Lowest energy at 5 flux quanta per cell in a square lattice with plane group p4

A spinless charge in the infinite plane has H = (−i∇ − A)² + V, with

V = 0.2 C₁ + 0.1 C₂ − 0.1 C₃
C₁ = cos x + cos y
C₂ = cos 2x + cos 2y
C₃ = cos(2x − y) + cos(x + 2y)

Lengths are in units of a/2π and energies of (2πħ/a)²/2m, for a square of side a. Reciprocal vectors G = (h, j) have integer entries, and |G|² = h² + j². The field B = curl A is uniform, and B times the cell's area is 2π × 5. Bound the bottom E₀ of the spectrum.

Bounds are rounded outwards (lower ones down, upper ones up) unless marked ≈, and the factors exp(−X/2) and √(1 − exp(−X)) below are rounded up. Percentages come from the printed numbers.

The cell's area is 4π², so B ≈ 0.795775, and without V the Landau levels are (2n + 1)B. Term by term V ≥ −(0.2×2 + 0.1×2 + 0.1×2) = −0.8, and subdividing the cell proves V ≥ v = −0.415. Hence E₀ ≥ B + v ≥ 0.380. By the diamagnetic inequality, E₀ is also at least its value with no field, which plane waves put above −0.042. To mix the two, let K = (−i∇ − A)² ≥ B and write H = 0.9K + (0.1K + V). The bracket is at least the bottom of −0.1∇² + V, which plane waves put above −0.183. So E₀ ≥ 0.9B − 0.183 ≥ 0.533, better than either.

Let P project on the lowest Landau level. It turns a wave exp(iG·r) into exp(−X/2) times a unitary, with X = |G|²/2B. These are the waves of V and V²:

wave | G² | sum of coefficients' sizes ≤ | X | exp(−X/2) ≤
C₁ | 1 | 2 | 0.6283 | 0.731
C₂ | 4 | 2 | 2.513 | 0.285
C₃ | 5 | 2 | 3.142 | 0.208
C₄ = cos x cos y | 2 | 1 | 1.257 | 0.534
C₅ = cos(2x + y) + cos(x − 2y) | 5 | 2 | 3.142 | 0.208
C₆ = cos 2x cos 2y | 8 | 1 | 5.0265 | 0.082
C₇ = cos 3x + cos 3y | 9 | 2 | 5.65 | 0.060
C₈ = cos(3x + y) + cos(x − 3y) | 10 | 2 | 6.28 | 0.044
C₉ = cos(3x − y) + cos(x + 3y) | 10 | 2 | 6.28 | 0.044
C₁₀ = cos(3x + 2y) + cos(2x − 3y) | 13 | 2 | 8.17 | 0.017
C₁₁ = cos 4x + cos 4y | 16 | 2 | 10.1 | 0.007
C₁₂ = cos(4x − y) + cos(x + 4y) | 17 | 2 | 10.7 | 0.005
C₁₃ = cos(4x − 2y) + cos(2x + 4y) | 20 | 2 | 12.6 | 0.002

So ‖PVP‖ ≤ 0.4×0.731 + 0.2×0.285 + 0.2×0.208 = 0.391. Each wave leaks out of the level with amplitude √(1 − exp(−X)), so the squared coupling to higher levels is at most (0.4×0.684 + 0.2×0.959 + 0.2×0.979)² ≤ 0.438. It's also at most ‖PV²P‖, and
V² = 0.06 + 0.01 C₁ + 0.02 C₃ + 0.04 C₄ + 0.01 C₅ − 0.02 C₆ + 0.02 C₇ + 0.01 C₈ − 0.02 C₉ − 0.01 C₁₀ + 0.005 C₁₁ − 0.01 C₁₂ + 0.005 C₁₃
makes that at most 0.06 + 0.02×0.731 + 0.04×0.208 + 0.04×0.534 + 0.02×0.208 + 0.02×0.082 + 0.04×0.06 + 0.02×0.044 + 0.04×0.044 + 0.02×0.017 + 0.01×0.007 + 0.02×0.005 + 0.01×0.002 ≤ 0.116. The two blocks of H are at least B − 0.391 ≥ 0.4047 and 3B + v ≥ 1.9723. The 2×2 matrix with that diagonal and squared coupling 0.116 gives E₀ ≥ 0.333, which is no improvement. From above, the level's Gaussian state damps each wave by exp(−X). Centred at (1, 1)π, where C₁ ≈ −2.00, C₂ ≈ 2.00 and C₃ ≈ −2.00, it gives E₀ ≤ 0.608.

The unitaries for (1, 0) and (0, 1) commute up to exp(±2πi × 1/5), so they reduce to 5×5 clock and shift matrices, times phases exp(iθ₁) and exp(iθ₂). Now let P keep N levels. At each θ, Ritz's method gives an upper bound. Any E < (2N + 1)B + v is a lower one if no eigenvalue falls below it on subtracting [PV²P − (PVP)²]/[(2N + 1)B + v − E] (Schur). The best state's energy is stationary in θ, so a grid of half-spacing δ misses it by at most ½Σ|V(G)|(|h| + |j|)²δ² ≈ 1.50δ², an allowance that the lower bounds include.

N | (2N + 1)B + v | E₀ ≥ | E₀ ≤ | width/(B − E₀) | allowance for θ | time
1 | 1.97 | 0.589 | 0.606 | 8.7% | 0.00020 | 1.3 s
2 | 3.56 | 0.5973 | 0.6032 | 3.0% | 0.00020 | 1.1 s
4 | 6.75 | 0.5995 | 0.6013 | 0.92% | 0.00020 | 1.6 s
8 | 13.11 | 0.59972 | 0.59995 | 0.12% | 0.00020 | 3.5 s

So 0.59972 ≤ E₀ ≤ 0.59995, and the lattice lowers the energy by between 0.19582 and 0.19606. The lowest level's upper bound alone finds 97% of the proved 0.19582. At other fields:

flux quanta | B | E₀ | B − E₀
0 | 0 | [−0.042, −0.041] | [0.041, 0.042]
3 | 0.4775 | [0.314, 0.315] | [0.162, 0.164]
5 | 0.795775 | [0.59972, 0.59995] | [0.19582, 0.19606]
10 | 1.5915 | [1.345, 1.347] | [0.244, 0.247]